Ground-state bootstrap of a soft mode with three components

On the whole of ℝ³, with ħ = 1, H = ½(p_x² + p_y² + p_z²) + V and
  V = 0.25(x² + y² + z²) − 0.25(x² + y² + z²)² − (x²y² + x²z² + y²z²) + 0.25(x² + y² + z²)³ + 0.5(xy + yz + xz) + xyz.
Bound the ground energy E₀ on both sides.

Bounds, including derived ones, are rounded outwards (lower ones down, upper ones up). Widths, growth factors and percentages come from the printed numbers.

Expanded, V = 0.25x⁶ + 0.75x⁴y² + 0.75x⁴z² + 0.75x²y⁴ + 1.5x²y²z² + 0.75x²z⁴ + 0.25y⁶ + 0.75y⁴z² + 0.75y²z⁴ + 0.25z⁶ − 0.25x⁴ − 1.5x²y² − 1.5x²z² − 0.25y⁴ − 1.5y²z² − 0.25z⁴ + xyz + 0.25x² + 0.5xy + 0.5xz + 0.25y² + 0.5yz + 0.25z². The ground state is invariant under (y, z) → (z, y) and (x, y) → (y, x). The partial derivatives of V are
  V_x = 1.5x⁵ + 3x³y² + 3x³z² + 1.5xy⁴ + 3xy²z² + 1.5xz⁴ − x³ − 3xy² − 3xz² + yz + 0.5x + 0.5y + 0.5z
  V_y = 1.5x⁴y + 3x²y³ + 3x²yz² + 1.5y⁵ + 3y³z² + 1.5yz⁴ − 3x²y − y³ − 3yz² + xz + 0.5x + 0.5y + 0.5z
  V_z = 1.5x⁴z + 3x²y²z + 3x²z³ + 1.5y⁴z + 3y²z³ + 1.5z⁵ − 3x²z − 3y²z − z³ + xy + 0.5x + 0.5y + 0.5z
Stationarity, ⟨[H, O]⟩ = 0, gives
  O = xp_x: ⟨p_x²⟩ = 1.5⟨x⁶⟩ + 3⟨x⁴y²⟩ + 3⟨x⁴z²⟩ + 1.5⟨x²y⁴⟩ + 3⟨x²y²z²⟩ + 1.5⟨x²z⁴⟩ − ⟨x⁴⟩ − 3⟨x²y²⟩ − 3⟨x²z²⟩ + ⟨xyz⟩ + 0.5⟨x²⟩ + 0.5⟨xy⟩ + 0.5⟨xz⟩
  O = p_x: 1.5⟨x⁵⟩ + 3⟨x³y²⟩ + 3⟨x³z²⟩ + 1.5⟨xy⁴⟩ + 3⟨xy²z²⟩ + 1.5⟨xz⁴⟩ − ⟨x³⟩ − 3⟨xy²⟩ − 3⟨xz²⟩ + ⟨yz⟩ + 0.5⟨x⟩ + 0.5⟨y⟩ + 0.5⟨z⟩ = 0
So E₀ = ⟨ε⟩, with ε = x⁶ + 3x⁴y² + 3x⁴z² + 3x²y⁴ + 6x²y²z² + 3x²z⁴ + y⁶ + 3y⁴z² + 3y²z⁴ + z⁶ − 0.75x⁴ − 4.5x²y² − 4.5x²z² − 0.75y⁴ − 4.5y²z² − 0.75z⁴ + 2.5xyz + 0.5x² + xy + xz + 0.5y² + yz + 0.5z².

Every state has ⟨O†O⟩ ≥ 0, and the ground state also has ⟨O†[H, O]⟩ ≥ 0, as O cannot lower its energy.

Give weight 1 to x, y and z and weight 3 to each momentum. Both conditions, for all O up to a total weight, and stationarity, for products of two such O, form a semidefinite program in the moments. Its least and greatest ⟨H⟩ bound E₀, and its duals are checked exactly. The width between the bounds is relative to the zero-point energy, E₀ − min V ≈ 2.21.

constraints | free moments | lower | upper | width | seconds
⟨V⟩ with position moments only | 22 | −0.7850 | none | — | 0.03
weight 3, without ⟨O†[H, O]⟩ ≥ 0 | 21 | 1.23 | none | — | 0.04
weight 3 (23 operators) | 28 | 1.23 | 2.33 | 0.50 | 0.08
weight 4 (47 operators) | 62 | 1.343 | 1.57 | 0.10 | 0.7
weight 5 (86 operators) | 114 | 1.4236 | 1.446 | 0.010 | 4
weight 6 (150 operators) | 183 | 1.42741 | 1.42857 | 5.2×10⁻⁴ | 35

Trial states give E₀ ≤ 1.482 (Hartree product) and E₀ ≤ 1.42771 (24 oscillator states a variable). The bootstrap's upper bound passes the first at weight 5.

With constraints left out at weight 4, each bound's distance from the opposite end of the best interval, [1.42741, 1.42771], grows by the factor in brackets:

restriction | lower | upper
momenta appear in no product | 1.25 (×2.1) | 2.30 (×6.1)
no O above weight 3 mixes variables | 1.23 (×2.3) | 2.26 (×5.8)
no O above weight 3 mixes three variables | 1.340 (×1.0) | 1.58 (×1.1)
⟨O†O⟩ only without momenta | −0.66 (×25) | 2.52 (×7.7)
⟨O†O⟩ only to weight 3 | 1.23 (×2.3) | 2.33 (×6.3)

The same constraints bound other means. The further columns are uncertified.

mean of | certified at weight 4 | a loose optimum at weight 3, without ⟨O†[H, O]⟩ ≥ 0 | Hartree product state
x | [−0.017, 0.035] | 0.017 | 0 within 10⁻⁴
x² | [0.320, 0.385] | 0.38 | 0.34
xy | [−0.053, −0.011] | −0.034 | 0 within 10⁻⁴
x⁴ | [0.297, 0.382] | 0.37 | 0.30
p_x² | [0.74, 0.89] | 0.72 | 0.78

The covariance of x and y is in [−0.055, −0.010], so they are anticorrelated. O = y − z + 0.15xy − 0.15xz − 0.02y² + 0.02z² + 0.03x²y − 0.03x²z + 0.02xy² − 0.02xz² has zero mean, ⟨O[H, O]⟩ ≤ 1.0476 and ⟨O²⟩ ≥ 0.7058, so E₁ − E₀ ≤ 1.485 (diagonalization gives 1.249). A Gaussian with variances 0.31, 0.31 and 0.31 gives E₀ ≤ 1.576, above the best upper bound by 6.7% of the zero-point energy.